An electron in a nanocrystal of cubic symmetry with 14 facets

In nm, the crystal is cut out by x ≤ 5 and x + y + z ≤ 9, with their images under every permutation and sign change of x, y and z. Bound the lowest eigenvalue λ of the continuum −∇² with hard walls, and the confinement energy 38.1λ/m meV for an effective mass of m = 0.13 electron masses.

Bounds are rounded outwards (lower ones down, upper ones up). Gaps, percentages and energies in meV come from the printed bounds.

facet | copies | corners | area | distance from (0, 0, 0) | copies×area/distance
x = 5 | 6 | (5, 0, −4), (5, 4, 0), (5, 0, 4), (5, −4, 0) | 32 | 5 | 192/5
x + y + z = 9 | 8 | (5, 4, 0), (4, 5, 0), (0, 5, 4), (0, 4, 5), (4, 0, 5), (5, 0, 4) | 33√3/2 | 3√3 | 44

The volume is 320 + 396 = 716, and a ball of that volume has a lower level (Faber–Krahn), so λ ≥ 0.3204. A trial state that is constant on scaled copies of the surface gives λ ≤ π²Σ(area/distance)/(3×volume) ≈ π²×82.400/(3×716.00), at most 0.3787.

The section at height z or −z has the area S = 98 − 4z − 2z² for 0 ≤ z ≤ 4 and 162 − 36z + 2z² for 4 ≤ z ≤ 5. By Faber–Krahn in the plane it costs at least V = (2.4048255…)²π/S, so the lowest level of −f″ + Vf is a lower bound. With each slab's least V, integrate −f″ + Vf = 0.31f downwards from f(5) = 0:

down to z | largest S | V ≥ | −f′/f
4.75 | 36.13 | 0.502 | 4.02
4.5 | 40.50 | 0.448 | 2.02
4.25 | 45.13 | 0.402 | 1.36
4 | 50.00 | 0.363 | 1.03
3.75 | 54.88 | 0.331 | 0.820
3.5 | 59.50 | 0.305 | 0.680
3.25 | 63.88 | 0.284 | 0.575
3 | 68.00 | 0.267 | 0.494
2.75 | 71.88 | 0.252 | 0.426
2.5 | 75.50 | 0.240 | 0.369
2.25 | 78.88 | 0.230 | 0.320
2 | 82.00 | 0.221 | 0.275
1.75 | 84.88 | 0.214 | 0.235
1.5 | 87.50 | 0.207 | 0.198
1.25 | 89.88 | 0.202 | 0.163
1 | 92.00 | 0.197 | 0.129
0.75 | 93.88 | 0.193 | 0.097
0.5 | 95.50 | 0.190 | 0.065
0.25 | 96.88 | 0.187 | 0.034
0 | 98.00 | 0.185 | 0.0022

With no node and f still growing at the middle, λ ≥ 0.31. Among states even under x → −x, y → −y and z → −z, Liu's Crouzeix–Raviart bound (8394 faces) puts the first two levels above 0.318 and 0.988. Given the second, Lehmann–Goerisch turns each Ritz upper bound into a lower one, here with polynomials on 54 tetrahedra:

degree | functions | lower | upper | gap/upper | time
2 | 88 | 0.3321 | 0.3354 | 0.98% | 20 ms
3 | 276 | 0.33320 | 0.33341 | 0.063% | 40 ms
4 | 632 | 0.333271 | 0.333315 | 0.013% | 90 ms
6 | 2064 | 0.3332897 | 0.3332955 | 0.0017% | 0.4 s

With 0.3332897 ≤ λ ≤ 0.3332955, the energy is 97.6795 to 97.6813 meV, of which Faber–Krahn proves 96% and the slices 93%. The lowest level that is odd under x → −x lies in [0.67935, 0.67950], by the same method, so it is 101.42 to 101.47 meV higher.